The one-dimensional soft-Coulomb model of [H–Li–H]²⁺

Three electrons on a continuous line repel by w(r) = 1/√(r² + 1), in atomic units. Fixed nuclei of charges 1, 3 and 1 at x = −1.75, 0.25 and 1.75 attract each with v(x) = −1/√((x + 1.75)² + 1) − 3/√((x − 0.25)² + 1) − 1/√((x − 1.75)² + 1). E is the lowest doublet, and E′ the second doublet. Nuclear repulsion is not included.

Bounds, including those on v, orbital energies and Onsager's cost, are rounded outwards (lower ones down, upper ones up). Gaps and the percentage recovered come from the printed numbers.

Cutting the line at ±10 with Neumann conditions can only lower E, and v ≥ −0.512 outside. With one, two or three electrons out there, their repulsion dropped and the rest bounded as below, the energy is at least −6.041 − 0.512 = −6.553, −3.401 − 2 × 0.512 = −4.425 or −3 × 0.512 = −1.536. So a lower bound for |x| < 10 holds on the whole line, up to −6.553.

At the nuclei, v(−1.75) = −1 − 3/√5 − 1/√13.25 = −2.616, v(0.25) = −1/√5 − 3 − 1/√3.25 = −4.002 and v(1.75) = −1/√13.25 − 3/√3.25 − 1 = −2.939. Inside the cuts, orbitals 1 to 6 have energies of at least −3.401, −2.508, −1.926, −1.407, −1.052, −0.812. Dropping w gives E ≥ −2 × 3.401 − 2.508 = −9.310.

Onsager: w is positive definite, so the three electrons with countercharges 0.7, 1.4 and 0.7 at −1.75, 0.25 and 1.75 have energy ≥ 0, self-terms included. In place of their repulsion, v becomes −0.3/√((x + 1.75)² + 1) − 1.6/√((x − 0.25)² + 1) − 0.3/√((x − 1.75)² + 1), at a cost of ½(3 + 0.7² + 1.4² + 0.7²)w(0) + 0.98w(1.5) + 0.98w(2) + 0.49w(3.5) ≤ 4.087. The new levels inside the cuts give E ≥ −2 × 1.476 − 0.889 − 4.087 = −7.928, recovering 75% of w's effect (about 1.84).

A preliminary trial state gives E ≤ −7.46. Bazley's inequality w ≥ P[P(w + c)⁻¹P]⁻¹P − c holds for any projection P and shift c > 0. If P keeps the orbital products with energy under the cutoff −7.46 + 3c, all others stay at or above −7.46, and a finite matrix gives the bound. Projected singly, the pairs in the orbitals (1,1,2), even or odd under exchange, would trade means for harmonic means:
pair | number | ⟨w⟩ | 1/⟨1/(w + 0.2)⟩ − 0.2
(1,1) even | 1 | 0.782 | 0.740
(1,2) odd | 1.5 | 0.625 − 0.099 ≈ 0.526 | 0.490
(1,2) even | 0.5 | 0.625 + 0.099 ≈ 0.724 | 0.669
First order is about −9.310 + 0.782 + 1.5 × 0.526 + 0.5 × 0.724 ≈ −7.377. The cutoff −6.86 keeps 19 doublets and gives −7.487. The best trial state's main configurations in the first eight orbitals have these uncertified weights.
orbitals | energy | in that matrix's lowest state | in the best trial state
(1,1,2) | −2 × 3.401 − 2.508 = −9.310 | 0.9214 | 0.9157
(1,1,4) | −2 × 3.401 − 1.407 = −8.209 | 0.0395 | 0.0405
(1,2,3) | −3.401 − 2.508 − 1.926 = −7.835 | 0.0286 | 0.0318
(1,1,3) | −2 × 3.401 − 1.926 = −8.728 | 0.0094 | 0.0096
(1,1,6) | −2 × 3.401 − 0.812 = −7.614 | 0.0004 | 0.0006
(1,2,5) | −3.401 − 2.508 − 1.052 = −6.961 | 0.0003 | 0.0003
(2,2,4) | −2 × 2.508 − 1.407 = −6.423 | left out | 0.0003
all others | – | 0.0004 | 0.0012

Rayleigh–Ritz with walls at ±10 gives upper bounds, and gaps are relative to w's effect, 1.84.
c | cutoff | Neumann states | lower | upper | gap | time
0.2 | −6.86 | 19 | −7.487 | −7.466 | 1.1% | 30 ms
0.5 | −5.96 | 46 | −7.4753 | −7.4684 | 0.38% | 30 ms
1 | −4.46 | 157 | −7.4712 | −7.4693 | 0.10% | 50 ms
2 | −1.46 | 814 | −7.46996 | −7.46968 | 0.015% | 0.30 s
So −7.46996 ≤ E ≤ −7.46968. The trial state has ⟨Σw⟩ ≈ 1.74 and largest natural occupations 1.988, 0.999, 0.011, 0.002, with 0.7054, 1.5194 and 0.7752 electrons nearest to x = −1.75, 0.25 and 1.75.

The same method encloses the other state.
state | bound without w (inside the cuts) | main orbitals and weight | lower | upper | minus E
second doublet | −8.728 | (1,1,3), 85% | −7.06179 | −7.06151 | [0.40789, 0.40845]

Moving the three nuclei gives:
spacings | nuclear repulsion | that plus E | E′ − E
1, 0.5 | 3w(0.5) + 3w(1) + w(1.5) = 5.3593 | [−3.06695, −3.06650] | [0.56108, 0.56244]
1.5, 1 | 3w(1) + 3w(1.5) + w(2.5) = 4.1568 | [−3.80516, −3.80481] | [0.51029, 0.51142]
2, 1.5 | 3w(1.5) + 3w(2) + w(3.5) = 3.280463 | [−4.18950, −4.18921] | [0.40789, 0.40845]
2.5, 2 | 3w(2) + 3w(2.5) + w(4.5) = 2.6727 | [−4.34597, −4.34542] | [0.29354, 0.29468]
3.5, 3 | 3w(3) + 3w(3.5) + w(6.5) = 1.9249 | [−4.4062, −4.4046] | [0.1218, 0.1250]
The total falls at each step outwards.